Stability against breakup of an exciton on a neutral donor with hole mass 10 and electron masses 1.5 and 1 in a plane

Four point charges move in a continuous plane, with H = Σ pᵢ²/2mᵢ + Σᵢ<ⱼ qᵢqⱼ/rᵢⱼ and ħ = 1. Particles 1 to 4 have charges +1, +1, −1, −1 and masses ∞, 10, 1.5, 1. E is the bottom of the spectrum. Labels such as 13 name groups of particles. Is there a bound state, and by how much?

All bounds are rounded outwards (lower ones down, upper ones up), with T and the required −V rounded up. Percentages come from the printed numbers and, except the first trial function's, are rounded down.

By the HVZ theorem the continuum starts at the lowest breakup into two fragments. A trial energy proves binding only against lower bounds on those. A fragment with no attraction counts as 0, and a pair with attraction −g/r and ν = 1/mᵢ + 1/mⱼ has −2g²/ν. Triples are bounded below by a verified local energy (Barta) or by their pairs. Upper bounds come from Gaussians or from their own breakups. Rounded outwards:
13: g = 1, ν = 2/3, energy −3
14: g = 1, ν = 1, energy −2
23: g = 1, ν = 23/30, energy [−2.6087, −2.6086]
24: g = 1, ν = 1.1, energy [−1.8182, −1.8181]
123: [−3.5149, −3.4781], at least 15% below its pair 13
124: [−2.4238, −2.4027], at least 20% below its pair 14
134: [−3.0434, −3.0247], at least 0.82% below its pair 13
234: [−2.6498, −2.6369], at least 1.0% below its pair 23

The breakups are:
fragments | their charges | energy
13 + 24 | 0, 0 | [−4.8182, −4.8181]
14 + 23 | 0, 0 | [−4.6087, −4.6086]
123 + 4 | +1, −1 | [−3.5149, −3.4781]
134 + 2 | −1, +1 | [−3.0434, −3.0247]
234 + 1 | −1, +1 | [−2.6498, −2.6369]
124 + 3 | +1, −1 | [−2.4238, −2.4027]
12 + 34 | +2, −2 | 0
The lowest is 13 + 24.

A first trial function is exp(−Σ aᵢⱼrᵢⱼ²), with a₁₃ = 3.5, a₁₄ = 0.011, a₂₃ = 0.018, a₂₄ = 1.3 and the rest zero. Its kinetic energy is Σaν ≈ (3.5 × 2/3 + 0.011 × 1 + 0.018 × 23/30 + 1.3 × 1.1) ≈ 3.79. Each ⟨1/r⟩ is √(2π/Ω), where Ω is the pair's resistance in a network of conductances aᵢⱼ: Ω₁₂ = 34.70, Ω₁₃ = 0.2852, Ω₁₄ = 34.89, Ω₂₃ = 34.63, Ω₂₄ = 0.7652, Ω₃₄ = 34.82. The potential energy is 0.4255 − 4.694 − 0.4244 − 0.4260 − 2.866 + 0.4248 ≈ −7.56. The total, about −3.77, is 22% short of −4.8182.

Sums of such Gaussians, with every aᵢⱼ locally optimized as a random search adds terms, under a growing cap on their widths, give in ball arithmetic the upper bounds U. Margins are relative, and rounded down.
Gaussians | U | margin below −4.8182 | seconds
1 | −3.78 | −21.6% | 0.07
3 | −4.55 | −5.57% | 0.2
8 | −5.22 | 8.33% | 0.5
20 | −5.5244 | 14.6% | 1.2
60 | −5.5942 | 16.1% | 2.8
200 | −5.6029 | 16.2% | 8.8

U first passes −4.8182 with eight Gaussians. The system is bound, by at least 0.784. A separate splitting of H into triples gives E ≥ −7.005, so the binding energy is at most 2.19.

In the last trial state (⟨1/r⟩ is rounded so as to raise the energy, and ⟨r⟩ is uncertified):
pairs | qᵢqⱼ | ⟨1/r⟩ | ⟨r⟩ | ⟨r⟩ of the pair alone
12 | +1 | 2.5143 | 0.490 | –
13 | −1 | 5.0279 | 0.395 | 0.333
14 | −1 | 3.4235 | 0.558 | 0.500
23 | −1 | 4.2200 | 0.456 | 0.383
24 | −1 | 3.3344 | 0.568 | 0.550
34 | +1 | 2.2858 | 0.693 | –
Its potential energy is thus V ≤ −11.205, and its kinetic energy is found to be T ≤ 5.0623/m₂ + 4.5282/m₃ + 2.0781/m₄. For other masses the same state, best dilated, gives E ≤ −V²/(4T). That proves binding if it's below each breakup whose fragments don't have opposite charges, since a 1/r tail binds any that do. For example:
change | T | E ≤ | those breakups ≥ | verdict
m₂ × 0.5 | 6.1094 | −5.137 | −4.667 (13 + 24) | bound
m₂ × 0.9 | 5.6594 | −5.546 | −4.800 (13 + 24) | bound
m₂ × 1.1 | 5.5572 | −5.648 | −4.834 (13 + 24) | bound
m₂ × 2 | 5.3501 | −5.866 | −4.905 (13 + 24) | bound
m₃ × 0.5 | 8.6220 | −3.640 | −3.396 (14 + 23) | bound
m₃ × 0.9 | 5.9386 | −5.285 | −4.519 (13 + 24) | bound
m₃ × 1.1 | 5.3287 | −5.890 | −5.119 (13 + 24) | bound
m₃ × 2 | 4.0938 | −7.667 | −7.819 (13 + 24) | undecided
m₄ × 0.5 | 7.6813 | −4.086 | −3.953 (13 + 24) | bound
m₄ × 0.9 | 5.8341 | −5.380 | −4.652 (13 + 24) | bound
m₄ × 1.1 | 5.4143 | −5.797 | −4.982 (13 + 24) | bound
m₄ × 2 | 4.5641 | −6.877 | −6.609 (14 + 23) | bound
At the original masses it's enough that −V ≥ 10.392 > √(4 × 5.6032 × 4.8182). The repulsions add up to at most 4.801 and can only raise thresholds, so they could all be 16% stronger.